Band bottom of a hexagonal array of quantum dots with space group P3̄m1

A particle in the infinite continuum has H = −∇²/(4π²) + V. The cell is spanned by two unit vectors 120° apart and a perpendicular one of length 0.8. With centres in fractional coordinates, V = −8 in balls of radius 0.2 centred at (1/3, 2/3, 0.4) and (2/3, 1/3, 0.6); and V = 0 elsewhere. Bound its least energy E₀.

Bounds are rounded outwards (lower ones down, upper ones up), and each term in a sum's upper bound is rounded up. Percentage widths come from the printed numbers.

The balls fill f = 2×(4π/3)×0.2³/(0.8×√3/2) ≈ 0.09674 of the cell. So ⟨V⟩ ≈ −0.774, its variance is σ² ≈ 5.592, and −8 ≤ E₀ ≤ −0.77. Wave vectors are listed in the reciprocal basis, so exp(2πi G·r) is periodic for integers G = (h, j, l), and |G|² = (4/3)[h² + hj + j² + 1.171875l²]. The ground state is periodic, and every wave but the constant has kinetic energy t = |G|² ≥ 4/3. Temple's bound fails, since 4/3 − 8 doesn't exceed ⟨V⟩. Capping all those t at 4/3 lowers H to 4/3 + V minus 4/3 times the projector on the constant. So E is a lower bound if 4/3 + V − E is positive, with harmonic mean at least 4/3. At E = −6.82 that mean is 1/(0.09674/(4/3 − 1.18) + 0.90326/(4/3 + 6.82)) ≈ 1.348.

The Fourier coefficients are V(G) = V f F S, where F = 3(sin x − x cos x)/x³ at x = 2π|G| × radius, and S is the mean of exp(−2πi G·r) over the centres. Let w sum |V(G)|² over a set of equivalent G, so that by Parseval the w total σ². Off the constant, H ≥ t − 8, so by the Schur complement any E below −20/3 with Σ w/(t − 8 − E) ≤ ⟨V⟩ − E is a lower bound. Try E = −6.84, with F and w calculated from unrounded values:

G | count | t | x | F | S | w | w/(t − 1.16) ≤
(1, 0, 0) | 6 | 4/3 | 1.45 | 0.805 | −0.5 | 0.5817 | 3.356
(0, 0, 1) | 2 | 1.5625 | 1.57 | 0.774 | −0.809 | 0.4697 | 1.167
(1, 0, 1) | 6 | 139/48 | 2.14 | 0.611 | −0.105 | 0.0147 | 0.009
(0, 1, 1) | 6 | 139/48 | 2.14 | 0.611 | 0.914 | 1.121 | 0.646
(1, 1, 0) | 6 | 4 | 2.51 | 0.495 | 1 | 0.8816 | 0.311
(2, 0, 0) | 6 | 16/3 | 2.90 | 0.375 | −0.5 | 0.126 | 0.031
(1, 1, 1) | 12 | 5.5625 | 2.96 | 0.357 | −0.809 | 0.5979 | 0.136
(0, 0, 2) | 2 | 6.25 | 3.14 | 0.304 | 0.309 | 0.0106 | 0.003

The remaining 1.789, or 32% of σ², has t ≥ 331/48 and adds at most 0.312. The total, 5.971, is under ⟨V⟩ − E ≥ 6.066, so E₀ ≥ −6.84, which is worse than −6.82.

In real space, cut out a ball of radius 0.299 around each dot, with a free (Neumann) wall, which can only lower the energy. These don't overlap, and H ≥ 0 between them. At E = −4.61 the radial solution sin(qr)/r has q ≈ 11.57, no node, and u′/u ≈ −15.63 at r = 0.2. The outer solution, with decay rate 13.49 and no slope at the wall, has the lower value −15.71 there. Joined, they make a positive u with Hu ≥ Eu, so E₀ ≥ −4.61, which is better than −6.82.

Now keep all waves below t = Λ, and write [g] for a function's matrix in them. Schur's bound subtracts ([V²] − [V]²)/(Λ − 8 − E) from [V]. Capping the kinetic energy at Λ replaces [V] by [1/(Λ + V − E)]⁻¹ − Λ + E, since a positive g is at least [1/g]⁻¹. Either way, E is a lower bound if t plus that matrix has no eigenvalue below E.

waves | Λ | Ritz (upper) | Schur | capped | width/(⟨V⟩ − E₀) | time
1 | 4/3 | −0.77 | −7.50 | −6.82 | 168% | 3 ms
21 | 4 | −2.79 | −7.35 | −5.32 | 70% | 5 ms
47 | 6.90 | −3.69 | −5.92 | −4.78 | 30% | 7 ms
149 | 14.1 | −4.32 | −4.62 | −4.53 | 5.8% | 26 ms
393 | 26.9 | −4.347 | −4.457 | −4.436 | 2.5% | 0.2 s
977 | 148/3 | −4.371 | −4.409 | −4.406 | 0.97% | 2.0 s

So −4.406 ≤ E₀ ≤ −4.371. The table's percentages take ⟨V⟩ − E₀ as 3.597. From 149 waves on, the width falls about as Λ^−1.4. The Ritz state has kinetic energy 2.5, and 86% of its weight in the balls, which fill 9.7%.

Second-order perturbation theory has Σw/t ≈ 0.436 + 0.301 + 0.005 + 0.387 + 0.220 + 0.024 + 0.107 + 0.002, plus at most 0.260. Its energy, in [−2.52, −2.25], is provably too high.

At other strengths:

V scaled by | ⟨V⟩ | capped, one wave | E₀ from 393 waves
−1 | 0.77 | 0.11 | [0.242, 0.250]
0.25 | −0.19 | −0.95 | [−0.357, −0.352]
1 | −0.77 | −6.82 | [−4.436, −4.347]
4 | −3.10 | −30.81 | [−27.46, −27.04]